Bending LiHe₂⁶⁺

In shape I: Nuclei 1–3, of charges 2, 3, 2, are fixed in the xy plane with R₁₂ = 2.2, R₂₃ = 3.3 and an angle of 60° at 2, which the x axis bisects. The angle opens to 90° in II, 120° in III, 150° in IV and 170° in V. An electron in ℝ³ has H = −½Δ − Σ Zᵢ/rᵢ in atomic units, Zᵢ being the 3 charges and rᵢ its distances to them. How do I, II, III, IV and V rank by the ground energy E, and by E + U with the nuclear repulsion U?

Bounds are rounded outwards (lower ones down, upper ones up). Differences come from the printed bounds.

First, each one's point group, its repulsion, and the upper bound from an atomic orbital exp(−Zᵢrᵢ) on the best site:
I (Cs): U = 6/2.2 + 4/√8.47 + 6/3.3 is in [5.91987, 5.91988]. Site 2 feels the potential 2/2.2 + 2/3.3 ≈ 1.52, and gives E ≤ −6.01.
II (Cs): U = 6/2.2 + 6/3.3 + 4/√15.73 is in [5.55400, 5.55401]. Site 2 is as in I.
III (Cs): U = 6/2.2 + 6/3.3 + 4/√22.99 is in [5.37969, 5.37970]. Site 2 is as in I.
IV (Cs): U = 6/2.2 + 6/3.3 + 4/5.320215 is in [5.29730, 5.29731]. Site 2 is as in I.
V (Cs): U = 6/2.2 + 6/3.3 + 4/5.479910 is in [5.27539, 5.27540]. Site 2 is as in I.

By Lieb's monotonicity theorem, E can't fall if none of the 3 distances shrinks.
E(I) ≤ E(II): going from one to the other stretches R₁₃ from 2.91 to 3.97.
E(II) ≤ E(III): going from one to the other stretches R₁₃ from 3.97 to 4.79.
E(III) ≤ E(IV): going from one to the other stretches R₁₃ from 4.79 to 5.32.
E(IV) ≤ E(V): going from one to the other stretches R₁₃ from 5.32 to 5.48.

Write E = −k²/2. Relative to −½Δ + k²/2, each k/rᵢ has the eigenvalue 1/n on the nth shell of Sturmians (hydrogen orbitals with exponent k) about its site. Raising these to 1/(N+1) past shell N can only strengthen the attraction, and dropping them only weaken it, so finite matrices enclose E (Birman–Schwinger). The table has these enclosures, and how many of the 10 pairs they order.
N | I | II | III | IV | V | by E | by E+U | time
2 | [−9.39, −4.51] | [−9.39, −4.51] | [−9.39, −4.51] | [−9.39, −4.51] | [−9.39, −4.51] | 0 | 0 | 40 ms
4 | [−7.25, −4.86] | [−7.25, −4.85] | [−7.25, −4.84] | [−7.25, −4.84] | [−7.25, −4.84] | 0 | 0 | 50 ms
6 | [−6.54, −5.35] | [−6.54, −5.34] | [−6.54, −5.33] | [−6.54, −5.33] | [−6.54, −5.33] | 0 | 0 | 0.1 s
8 | [−6.28, −5.67] | [−6.28, −5.67] | [−6.28, −5.66] | [−6.28, −5.66] | [−6.28, −5.66] | 0 | 2 | 0.3 s
12 | [−6.12, −5.89] | [−6.12, −5.88] | [−6.12, −5.88] | [−6.12, −5.88] | [−6.12, −5.88] | 0 | 6 | 3.5 s

N = 12 leaves open II/III, III/IV, III/V, IV/V in E + U. The ground state is invariant under its point group, and the same shells give a floor ρ under the second invariant level. So an invariant Gaussian trial function with variance σ² has Temple's E ≥ ⟨H⟩ − σ²/(ρ − ⟨H⟩).
II: 246 functions (2.2 s) give E ≤ ⟨H⟩ ≤ −6.021838 and σ² ≤ 0.000488; with ρ = −3.95, E(II) ≥ −6.021838 − 0.000488/2.071838 ≥ −6.02208.
III: 246 functions (2.1 s) give E ≤ ⟨H⟩ ≤ −6.019643 and σ² ≤ 0.000475; with ρ = −3.88, E(III) ≥ −6.019643 − 0.000475/2.139643 ≥ −6.01987.
IV: 246 functions (2.1 s) give E ≤ ⟨H⟩ ≤ −6.018189 and σ² ≤ 0.000471; with ρ = −3.84, E(IV) ≥ −6.018189 − 0.000471/2.178189 ≥ −6.01841.
V: 246 functions (2.1 s) give E ≤ ⟨H⟩ ≤ −6.017738 and σ² ≤ 0.000479; with ρ = −3.83, E(V) ≥ −6.017738 − 0.000479/2.187738 ≥ −6.01796.

With the best bounds above, the differences in E are II − I in [0.000, 0.099] (0 by Lieb), III − II in [0.00196, 0.00244], IV − III in [0.00123, 0.00169] and V − IV in [0.00022, 0.00068]. So I ≤ II < III < IV < V. The differences in E + U are IV − V in [0.02122, 0.02170], III − IV in [0.08069, 0.08117], II − III in [0.17186, 0.17236] and I − II in [0.267, 0.366]. So V < IV < III < II < I.